Frustrating spins 3/2 on a ring of 5

All 5 sites have spin s = 3/2. H = Σ J Sᵢ·Sⱼ over 5 bonds:
J = 1 on 1–2, 1–5, 2–3, 4–5
J = x on 3–4
As x rises from 0, bound the first point x* at which the ground state's total spin changes.

Bounds are rounded outwards (lower ones down, upper ones up), and the intercepts and slopes of the states' lines are rounded up. Percentages come from the printed bounds.

Write H = A + xB. For x ≤ 0, Lieb–Mattis applies to the sublattices {1,3,4} and {2,5}, of spins 3×3/2 = 9/2 and 2×3/2 = 3, so S = 3/2. Let E be the lowest energy with S = 3/2, and F that of the other 7 sectors. Certified diagonalization (<0.1 s) gives, at x = 0:
S | multiplets | energy ≥ | slope ⟨B⟩ ≤
1/2 | 20 | −10.854 | −1.285
3/2 | 34 | −11.719 | 1.788
5/2 | 36 | −10.005 | 1.942
7/2 | 30 | −7.665 | 2.054
9/2 | 20 | −4.667 | 2.154
The 3 sectors left out have energy ≥ −0.955.

Split B into solvable pieces:
  S₃·S₄ ≥ −(3/2)×(3/2 + 1) = −3.75
So B ≥ −3.75. By Weyl, F ≥ −10.854 − 3.75x while E's state at x = 0 gives E ≤ −11.718 + 1.788x, so x* ≥ 0.864/5.538 ≥ 0.156.

E and F are concave, so they lie above their chords and below their states' lines ⟨A⟩ + x⟨B⟩. The spin holds while one of E's lines is under F's chords, and has changed once one of F's lines is under E's chords. A coarse scan first finds the spin changed at x = 0.5, so start there.
x = 0.5: E ≥ −10.962 with line −11.505 + 1.089x, and F ≥ −11.561 (S = 1/2) with line −10.78 − 1.56x.
  −11.718 + 1.788x minus F's chord is −0.864 at 0 and 0.737 at 0.5, so x* ≥ 0.5×0.864/1.601 ≥ 0.269.
  −10.78 − 1.56x minus E's chord is 0.939 at 0 and −0.598 at 0.5, so x* ≤ 0.5×0.939/1.537 ≤ 0.306.
x = 0.29: E ≥ −11.237 with line −11.671 + 1.498x, and F ≥ −11.247 (S = 1/2) with line −10.831 − 1.43x.
  −11.671 + 1.498x minus F's chord is −0.817 at 0 and 0.01042 at 0.29, so x* ≥ 0.29×0.817/0.82742 ≥ 0.2863.
  −10.831 − 1.43x minus E's chord is 0.888 at 0 and −0.0087 at 0.29, so x* ≤ 0.29×0.888/0.8967 ≤ 0.2872.

So 0.2863 ≤ x* ≤ 0.2872. The width is 0.31% of the lower end, and Weyl's bound reached 54% of that end. To first order in x, S = 1/2 would cross at (−10.854 + 11.719)/(1.788 + 1.285) ≈ 0.281. Classical spins start to cant near 0.250. Further diagonalization finds a ground state with S = 1/2 at x = 0.288, 0.5, 1, 1.5, 2, 3 and 5; S = 3/2 at x = 10.